Casimir bounds for Mn₉ as a centred wheel with 8 spokes

Sites 1…8 are Mn⁴⁺ (s = 3/2); site 9 is Mn³⁺ (s = 2). H = Σ J Sᵢ·Sⱼ over 16 bonds (model values, cm⁻¹):
J = 40 on 1–9, 2–9, 3–9, 4–9, 5–9, 6–9, 7–9, 8–9
J = −10 on 1–2, 1–8, 2–3, 3–4, 4–5, 5–6, 6–7, 7–8
Bound E₀, the lowest of its 327,680 energies, by splitting H into solvable pieces.

Bounds are rounded outwards (lower ones down, upper ones up). Gaps come from the printed bounds.

If H is a sum of pieces, E₀ is at least the sum of their lowest eigenvalues. S(A) sums the spins on the sites A, so S(A)² = Σ s(s+1) + 2Σ Sᵢ·Sⱼ. Two such spins of sizes a and b, coupled to c (written a ⊗ b → c), have S(A)·S(B) = [c(c+1) − a(a+1) − b(b+1)]/2. Images are under the 16 symmetries generated by (2 8)(3 7)(4 6) and (1 2 3 4 5 6 7 8).

Minimizing each bond, E₀ ≥ −8×10×(3/2)×(3/2) − 8×40×(3/2)×(2 + 1) = −1620. That would need S₉·S(1…8) = −8×4.5 = −36, below its minimum −26.

A star is a site with some of its neighbours. A linear program shares the couplings among stars:
  40 S₉·S(1…8) ≥ −40×2×(12 + 1) = −1040
  −10 S₁·S₂ ≥ −10×(3/2)×(3/2) = −22.5; likewise S₁·S₈, S₂·S₃, S₃·S₄, S₄·S₅, S₅·S₆, S₆·S₇ and S₇·S₈
So E₀ ≥ −1040 − 8×22.5 = −1220.

Any state's mean energy bounds E₀ from above. A collinear state with 9 down satisfies every bond and gives −8×120 − 8×22.5 = −1140. In a coupled state Sᵢ acts as gᵢS(A) (projection theorem), with g = 1 at first. Joining A to B adds the energy K times the product S(A)·S(B), where K = Σ J gᵢgⱼ over the bonds between them:
  Align S(1…8) to 12: g = 1/8, inner bonds −8×10×2.25 = −180.
  S(1…8) with S₉, 12 ⊗ 2 → 10: product (110 − 156 − 6)/2 = −26, K = 8×40×(1/8) = 40, energy −1040.
So E₀ ≤ −180 − 1040 = −1220, with S = 10.

method | certified E₀ | relative gap to −1220.0
16 bonds | ≥ −1620.0 | 33%
+ 279 stars | ≥ −1220.0 | 0
SDP, ⟨O†O⟩ ≥ 0 for O linear in the spins (5 moments, <0.1 s) | ≥ −1817.9 | 49%
SDP, O quadratic (64 moments, 0.1 s) | ≥ −1220.001 | <0.001%
collinear | ≤ −1140.0 | 6.6%
coupled | ≤ −1220.0 | 0

The bounds meet: E₀ = −1220 cm⁻¹ exactly, and the coupled state minimizes every piece of the last split at once.